Cutting a 14-site piece of the square lattice into fragments: lower bounds in the Hubbard model

The sites, with one orbital each, lie on a square grid:

     1   2
 3   4   5   6   7
 8   9  10  11  12
        13  14

The 19 nearest-neighbour bonds are 1–2, 3–4–5–6–7, 8–9–10–11–12, 13–14, 1–4, 2–5, 3–8, 4–9, 5–10, 6–11, 7–12, 10–13 and 11–14. The Hamiltonian is H = −t Σ hᵢⱼ + Σ εᵢnᵢ + U Σ nᵢ↑nᵢ↓, where hᵢⱼ = Σσ (c†ᵢσ cⱼσ + h.c.) hops along a bond. Here t = 1 and U = 4, so energies are in units of t. The site energy εᵢ is 3 on sites 6 and 9, and 0 elsewhere.

We bound E₀, the lowest energy of this finite lattice model with 14 electrons, using interacting pieces of at most six sites.

Bounds are rounded outwards (lower ones down, upper ones up), unless marked “about”. Gaps and percentages come from the printed numbers.

From above, the best determinant found, which breaks spin symmetry with |n↑ − n↓| up to 0.81, gives −2.851 and a matrix-product state of bond dimension 200 gives E₀ ≤ −4.005, with a hopping energy of −14.9. For a lower bound, put xᵢ = nᵢ − 1 and qᵢ = xᵢ²/2. Since Σxᵢ = 0, the on-site terms equal 4Σqᵢ + 3x₆ + 3x₉ + 6, and any multiple μΣxᵢ can be subtracted. If H is cut into pieces, E₀ is at least the sum of their lowest eigenvalues, each taken over all electron numbers N and spins S (Anderson's bound).

Start with the squares. Each term is shared equally among those of the six pieces that contain it. Here μ = 0, which leaves a constant of 6. Like pieces share a row.

piece | how many | N, S | energy ≥
−(h₁₂ + h₁₄ + h₂₅) − (1/2)h₄₅ + 4(q₁ + q₂) + (4/3)(q₄ + q₅) | 2 | 4, 0 | −2.303
−(h₃₄ + h₃₈ + h₈₉) − (1/2)h₄₉ + 4(q₃ + q₈) + (4/3)q₄ + 2q₉ + (3/2)x₉ | 2 | 3, 1/2 | −2.408
−(1/2)(h₄₅ + h₄₉ + h₅,₁₀) − h₉,₁₀ + (4/3)(q₄ + q₅ + q₁₀) + 2q₉ + (3/2)x₉ | 2 | 4, 0 | −2.173

So E₀ ≥ 6 − 2×2.303 − 2×2.408 − 2×2.173 = −7.768. The pieces' ground states disagree: ⟨h₄₅⟩ is 0.04 in {1, 2, 4, 5} but 1.46 in {4, 5, 9, 10} (the symmetry-averaged trial state has 0.51), and ⟨q₆⟩ is 0.217 in {5, 6, 10, 11} but 0.417 in {6, 7, 11, 12} (the trial state has 0.203). Moving a little of a term to the piece where it contributes the higher energy raises the sum.

The next table tunes the shares, then adds a free-electron piece that spans the whole graph (its minimum is −Σ|one-electron levels|), and then lets overlapping pieces trade terms Sᵢ·Sⱼ, xᵢxⱼ and longer hops that cancel in the sum. Each entry has its own tuned μ.

pieces | how many | sites in each | equal | tuned | free piece | trades | gap/hopping energy | seconds
bonds | 19 | 2 | −21.37 | −20.50 | −10.18 | −10.18 | 41% | 1.4
stars (a site and its neighbours) | 14 | 3–5 | −9.49 | −7.72 | −7.36 | −7.07 | 21% | 5.9
connected triples | 38 | 3 | −12.81 | −11.28 | −8.34 | −8.21 | 28% | 6.7
squares | 6 | 4 | −7.66 | −6.66 | −6.54 | −6.51 | 17% | 0.9
connected sets of four | 77 | 4 | −12.51 | −6.39 | −6.36 | −6.02 | 14% | 66
fused squares (joined in pairs where they share a bond) | 5 | 6 | −7.43 | −5.76 | −5.75 | −5.61 | 11% | 14

For the fused squares, the three steps remove 49%, 0.3% and 4% of the equal shares' gap. Without the free piece, the tuned bonds do worse than simply dropping U, which gives about −15.80.

Here is a whole certificate on the fused squares, with the shares from the column “tuned” rounded. Here μ = 0.6, which leaves a constant of 6. Copies are images under the twofold symmetry of H. A piece's slack is its mean in the symmetry-averaged trial state less its bound.

piece | copies | N, S | energy ≥ | slack
−(h₁₂ + h₁₄ + h₂₅) − 0.85h₄₅ − 0.1h₄₉ − 0.25h₅,₁₀ − 0.05h₉,₁₀ + 4(q₁ + q₂) + 1.9q₄ + 1.55q₅ − 0.15q₉ + 0.4q₁₀ − 0.6(x₁ + x₂) − 0.3x₄ − 0.55x₅ − 0.05x₁₀ | 2 | 7, 1/2 | −2.566 | 0.464
−(h₃₄ + h₃₈ + h₈₉) − 0.1h₄₅ − 0.85h₄₉ − 0.15h₅,₁₀ − 0.75h₉,₁₀ + 4(q₃ + q₈) + 2.05q₄ − 0.15q₅ + 3.7q₉ + 1.4q₁₀ − 0.6(x₃ + x₈) − 0.3x₄ + 2.1x₉ + 0.05x₁₀ | 2 | 5, 1/2 | −3.093 | 0.398
−0.05(h₄₅ + h₄₉ + h₆,₁₁ + h₁₀,₁₁) − 0.2(h₅₆ + h₅,₁₀ + h₉,₁₀) + 0.05(q₄ + q₁₁) + 0.8(q₅ + q₁₀) + 0.45(q₆ + q₉) − 0.05(x₅ + x₁₀) + 0.3(x₆ + x₉) | 1 | 6, 0 | −0.556 | 0.145

So E₀ ≥ 6 − 2×2.566 − 2×3.093 − 0.556 = −5.874. The slacks of all copies add up to 1.869, which is this certificate's gap, and 50% of that lies in the piece on {1, 2, 4, 5, 9, 10} and its image. The best entry in the table of all the cuts gives −5.61 ≤ E₀ ≤ −4.005.